Bosons with frustrated hopping on the chain of linked triangles at filling 1/2

Each site of the infinite chain of linked triangles (each triangle has a base AA and a tip B, and a link joins each base to the next) holds any number of bosons, n = b†b. An A site (2/3 of all) has 1 tip bond, 1 base bond and 1 link bond, and a B site has 2 tip bonds.
H = Σ_tip K_ij + ¼ Σ_base K_ij + ½ Σ_link K_ij + Σ u_i, with K_ij = b_i†b_j + h.c. and u = 5n(n − 1).
Bound e, the lowest energy per site at mean density ⟨n⟩ = 1/2.

Bounds and percentage ranges are rounded outwards (lower ends down, upper ends up). Gaps and other percentages come from the printed numbers.

Anderson's bound writes H as a sum of overlapping cluster Hamiltonians h, each at least its lowest level. Single bonds need no chemical potential here. Each h conserves N = Σ n, so small N can be diagonalized (levels at or near the minimum are rounded down, to certified floors). For the tail of large N, h is bounded by a sum of one-site floors, since ±K_ij ≤ n_i + n_j.
A tip bond, from A to B, has h = K₁₂ + (4/7)u₁ + ½u₂. On |0, 2⟩, |1, 1⟩, |2, 0⟩ it is [5, √2, 0; √2, 0, √2; 0, √2, 40/7]. For N = 0…2 the lowest levels are 0, −1.0001, −0.666. For whole n the floor is (20/7)n² − (27/7)n ≥ 5n − 44/7 on A and 2.5n² − 3.5n ≥ 5n − 7 on B, so h ≥ 5N − 93/7, which is at least 1.7142 from N = 3 on.
A base bond has h = ¼K₁₂ + (1/7)(u₁ + u₂). On |0, 2⟩, |1, 1⟩, |2, 0⟩ it is [10/7, ¼√2, 0; ¼√2, 0, ¼√2; 0, ¼√2, 10/7]. For N = 0…2 the lowest levels are 0, −0.2501, −0.158. For whole n the floor is (5/7)n² − (27/28)n ≥ n − 1.25 on each end, so h ≥ N − 2.5, which is at least 0.5 from N = 3 on.
A link bond has 2 times the h of a base bond.
So e ≥ 2/3 × (−1.0001) + 1/3 × (−0.2501) + 1/3 × (−0.5002) ≥ −0.917.

For the star of bonds around an A site, let h be 0.41u + 0.22n at the centre, plus 0.13u + 0.12n + 0.28K for its tip neighbour, plus 0.06u + 0.08n + 0.125K for its base neighbour, plus 0.14u + 0.12n + 0.25K for its link neighbour. For N = 0…4 the lowest levels are 0, −0.2313, −0.2308, −0.129, 0.207. For whole n the floor is 2.05n² − 2.485n ≥ 0.9n − 1.335 on the centre, 0.65n² − 0.81n ≥ 0.9n − 1.06 on one tip, 0.3n² − 0.345n ≥ 0.9n − 1.29 on one tip and 0.7n² − 0.83n ≥ 0.9n − 1.03 on one tip, so h ≥ 0.9N − 4.715, which is at least −0.215 from N = 5 on.
For the star of bonds around a B site, let h be 0.74u + 0.41n at the centre, plus the mean of 0.78u + 0.46n + 1.44K over its 2 tip neighbours. For N = 0…3 the lowest levels are 0, −0.7023, −0.695, 0.1. For whole n the floor is 3.7n² − 4.73n ≥ 3n − 4.03 on the centre and 1.95n² − 2.44n ≥ 3n − 3.49 on each of 2 tips, so h ≥ 3N − 11.01, which is at least 0.99 from N = 4 on.
The stars add up to H with u replaced by u + 0.65n, so e ≥ −0.325 + 2/3 × (−0.2313) + 1/3 × (−0.7023) ≥ −0.714.

Trial states bound e from above. The best Gutzwiller product of one-site states that was found has probabilities P(0), P(1), … ≈ 0.519, 0.477, 0.004, <0.001, … with |⟨b⟩| = 0.56 on A, and 0.481, 0.509, 0.010, <0.001, … with |⟨b⟩| = 0.60 on B; its phases are optimized over a 6-site cell. From its unrounded amplitudes, on-site energy 0.062 and hopping −0.499 give e ≤ −0.437. Products of clusters of 2 sites, holding 1/2 of the tip bonds and 1/2 of the link bonds, give −0.489. Matrix-product states of bond dimension 2, 4, 8 and 12 give −0.542, −0.550, −0.551 and −0.551.

In the table, a cluster's bonds first have equal weights within a class, each with its share of its ends. Then each u, n and bond gets its own weight. The chemical potential is optimized for every entry. Sectors up to the listed N (lower for a row's smaller clusters) are certified one by one. A double star is a bond and every bond that touches it. A star's rim is the bonds among its tips. 'With all neighbours' adds every adjacent site, and all bonds among them. Gaps from the reweighted bounds to −0.551 are relative to T = 0.595, the size of the hopping energy in the matrix-product state.
clusters | sites | N ≤ | states in the largest sector | e ≥ (equal) | e ≥ (reweighted) | gap | seconds
bonds | 2, 2, 2 | 24 | 25 | −0.917 | −0.917 | 62% | 0.4
pairs of adjacent bonds of one class + base bonds + link bonds | 3, 2, 2 | 5 | 21 | −0.775 | −0.767 | 36% | 0.1
triangles + link bonds | 3, 2 | 5 | 21 | −0.635 | −0.631 | 13% | 0.09
stars | 4, 3 | 6 | 84 | −0.713 | −0.712 | 27% | 0.2
stars with their rims | 4, 3 | 6 | 84 | −0.612 | −0.594 | 7.2% | 0.3
triangles with all neighbours | 5 | 8 | 495 | −0.572 | −0.572 | 3.5% | 0.4
double stars | 4, 5, 6 | 9 | 2002 | −0.652 | −0.572 | 3.5% | 5
bonds with all neighbours | 4, 5, 6 | 9 | 2002 | −0.586 | −0.571 | 3.4% | 5

Once averaged over the lattice's symmetries, a state has the same ⟨n⟩, ⟨u⟩ and ⟨K⟩ throughout each class, and reweighting exploits that. The optimum of the equally weighted bonds with all neighbours has these uncertified averages (leaving out two clusters whose bonds' best weights are nearly 0, where any missing share lies):
part | averages | its best share of the class's u or K
α: 2 A sites of degree 3 | ⟨n⟩ = 0.48, ⟨u⟩ = 0.027 | 0.85
β: 2 B sites of degree 2 | ⟨n⟩ = 0.54, ⟨u⟩ = 0.072 | 0.98
γ: 2 A sites of degree 2 | ⟨n⟩ = 0.48, ⟨u⟩ = 0.008 | 0.13
1 link bond α–α | ⟨K⟩ = −0.77 | 0.99
2 tip bonds α–β | ⟨K⟩ = −0.72 | 0.64
2 base bonds α–γ | ⟨K⟩ = 0.57 | 0.98
2 tip bonds β–γ | ⟨K⟩ = −0.91 | 0.34
After reweighting, ⟨u⟩ = 0.025 on A sites, ⟨u⟩ = 0.074 on B sites, ⟨K⟩ = −0.70 on link bonds, ⟨K⟩ = −0.82 on tip bonds and ⟨K⟩ = 0.59 on base bonds. Leaving the weights of n, of u or of the bonds unoptimized gives −0.575, −0.578 or −0.585. With all weights free, also making equivalent sites agree on every P(n) up to n = 4 adds nothing visible. Thus −0.571 ≤ e ≤ −0.551, and the Gutzwiller bound is too high by 19% to 23% of T.

With the hopping scaled by s, using reweighted bonds with all neighbours:
s | e ≥ | Gutzwiller e ≤ | its largest |⟨b⟩|
1/4 | −0.135 | −0.097 | 0.53
1/2 | −0.275 | −0.202 | 0.55
3/4 | −0.420 | −0.316 | 0.57
5/4 | −0.726 | −0.565 | 0.62
3/2 | −0.885 | −0.701 | 0.64
2 | −1.213 (limited by the tail) | −0.990 | 0.67
As e is concave in s, the true hopping energy at s = 1 is at least (−1.213 + 0.551)/1 = −0.662 and at most (−0.551 + 0.135)/0.75 < −0.554.